Solvable potentials from below for a quartic single well

(a) A particle on the line has H = −d²/dx² + V with V = x⁴/2 + x/2 (ħ²/2m = 1). E₀ < E₁ < … are its levels. Bound the first levels from below, each by its own solvable potential, and enclose the spacing E₁ − E₀.
(b) As in (a), with V = x⁴/2 + 4x.

Bounds are rounded outwards (lower ones down, upper ones up). Percentages and bounds on E₁ − E₀ come from the rounded numbers as printed.

(a) By the min–max principle, V ≥ V₀ + C everywhere puts each level at least C above the matching level of V₀. The best V₀ can differ for each n.

Level n = 0. The harmonic potential V₀ = 25x²/36 + 25x/54 has levels eₙ = (5/6)(2n + 1) − 25/324. Since
  V − V₀ + 5/16 = x⁴/2 − 25x²/36 + x/27 + 5/16 = (1/2)(x² − 3/4)² + (1/18)(x + 1/3)² + 65/2592 ≥ 0
min–max gives E₀ ≥ 245/324 − 5/16 = 575/1296.

Level n = 1. The harmonic potential V₀ = 49x²/36 + 49x/108 has levels eₙ = (7/6)(2n + 1) − 49/1296. Since
  V − V₀ + 1 = x⁴/2 − 49x²/36 + 5x/108 + 1 = (1/2)(x² − 11/8)² + (1/72)(x + 5/3)² + 167/10368 ≥ 0
min–max gives E₁ ≥ 4487/1296 − 1 = 3191/1296.

Level n = 2. The harmonic potential V₀ = 16x²/9 + 4x/9 has levels eₙ = (4/3)(2n + 1) − 1/36. Since
  V − V₀ + 5/3 = x⁴/2 − 16x²/9 + x/18 + 5/3 = (1/2)(x² − 9/5)² + (1/45)(x + 5/4)² + 43/3600 ≥ 0
min–max gives E₂ ≥ 239/36 − 5/3 = 179/36.

Upper bounds. The eigenvalues of H on any two-dimensional subspace, its Ritz values, lie above E₀ and E₁ in turn. Take φ = e^(−2(x + 1/12)²/3) and the orthogonal χ = (x + 1/12)φ. Matrix elements are taken as (g, Hh) = ∫(g′h′ + Vgh). Averaging over the normalized φ², x is Gaussian with mean −1/12 and variance 3/8, so ⟨x⟩ = −1/12, ⟨x²⟩ = 55/144, ⟨x³⟩ = −163/1728, ⟨x⁴⟩ = 9073/20736, ⟨x⁵⟩ = −44281/248832 and ⟨x⁶⟩ = 2493991/2985984. Then
  (φ, Hφ) = ⟨x⁴/2 + 16x²/9 + 43x/54 + 1/81⟩ = 9073/41472 + 55/81 − 43/648 + 1/81 = 34993/41472
  (φ, Hχ) = ⟨x⁵/2 + x⁴/24 + 16x³/9 + 17x²/18 − 271x/216 − 107/972⟩ = −44281/497664 + 9073/497664 − 163/972 + 935/2592 + 271/2592 − 107/972 = 269/2304
  (χ, Hχ) = ⟨x⁶/2 + x⁵/12 + 57x⁴/32 + 59x³/54 − 271x²/108 − 3397x/7776 + 11449/11664⟩ = 2493991/5971968 − 44281/2985984 + 172387/221184 − 9617/93312 − 14905/15552 + 3397/93312 + 11449/11664 = 125929/110592
  ‖χ‖² = ⟨x² + x/6 + 1/144⟩ = 55/144 − 1/72 + 1/144 = 3/8
The Ritz values solve (E − 34993/41472)(E − 125929/41472) = 72361/1990656, so E₀ ≤ 80461/41472 − √((421/384)² + 72361/1990656) < 0.83 and E₁ ≤ 80461/41472 + √((421/384)² + 72361/1990656) < 3.06.

So 0.44 ≤ E₀ ≤ 0.83 and 2.46 ≤ E₁ ≤ 3.06, which gives 1.63 ≤ E₁ − E₀ ≤ 2.62. Numerically (not certified) the levels are 0.790, 3.009 and 5.909, so the lower bounds 0.44, 2.46 and 4.97 miss by 16%, 25% and 42% of the first spacing.

(b) Level n = 0. The harmonic potential V₀ = 25x²/16 + 125x/32 has levels eₙ = (5/4)(2n + 1) − 625/256. Since
  V − V₀ + 11/8 = x⁴/2 − 25x²/16 + 3x/32 + 11/8 = (1/2)(x² − 8/5)² + (3/80)(x + 5/4)² + 233/6400 ≥ 0
min–max gives E₀ ≥ −305/256 − 11/8 = −657/256.

Level n = 1. The harmonic potential V₀ = 16x²/9 + 32x/9 has levels eₙ = (4/3)(2n + 1) − 16/9. Since
  V − V₀ + 9/4 = x⁴/2 − 16x²/9 + 4x/9 + 9/4 = (1/2)(x² − 2)² + (2/9)(x + 1)² + 1/36 ≥ 0
min–max gives E₁ ≥ 20/9 − 9/4 = −1/36.

Level n = 2. The harmonic potential V₀ = 49x²/25 + 98x/25 has levels eₙ = (7/5)(2n + 1) − 49/25. Since
  V − V₀ + 51/25 = x⁴/2 − 49x²/25 + 2x/25 + 51/25 = (1/2)(x² − 2)² + (1/25)(x + 1)² ≥ 0
min–max gives E₂ ≥ 126/25 − 51/25 = 3.

Upper bounds. Take φ = e^(−7(x + 3/4)²/8) and the orthogonal χ = (x + 3/4)φ. Averaging over the normalized φ², x is Gaussian with mean −3/4 and variance 2/7, so ⟨x⟩ = −3/4, ⟨x²⟩ = 95/112, ⟨x³⟩ = −477/448, ⟨x⁴⟩ = 19137/12544, ⟨x⁵⟩ = −118467/50176 and ⟨x⁶⟩ = 5549727/1404928. Then
  (φ, Hφ) = ⟨x⁴/2 + 49x²/16 + 275x/32 + 441/256⟩ = 19137/25088 + 665/256 − 825/128 + 441/256 = −34175/25088
  (φ, Hχ) = ⟨x⁵/2 + 3x⁴/8 + 49x³/16 + 697x²/64 + 1643x/256 − 21/1024⟩ = −118467/100352 + 57411/100352 − 3339/1024 + 66215/7168 − 4929/1024 − 21/1024 = 419/784
  (χ, Hχ) = ⟨x⁶/2 + 3x⁵/4 + 107x⁴/32 + 211x³/16 + 1643x²/128 + 555x/256 + 1/4096⟩ = 5549727/2809856 − 355401/200704 + 2047659/401408 − 100647/7168 + 156085/14336 − 1665/1024 + 1/4096 = 46209/87808
  ‖χ‖² = ⟨x² + 3x/2 + 9/16⟩ = 95/112 − 9/8 + 9/16 = 2/7
The Ritz values solve (E + 34175/25088)(E − 46209/25088) = 175561/175616, so E₀ ≤ 6017/25088 − √((157/98)² + 175561/175616) < −1.64 and E₁ ≤ 6017/25088 + √((157/98)² + 175561/175616) < 2.13.

So −2.57 ≤ E₀ ≤ −1.64 and −0.03 ≤ E₁ ≤ 2.13, which gives 1.61 ≤ E₁ − E₀ ≤ 4.70. Numerically (not certified) the levels are −1.706, 1.977 and 5.318, so the lower bounds −2.57, −0.03 and 3.00 miss by 23%, 54% and 63% of the first spacing.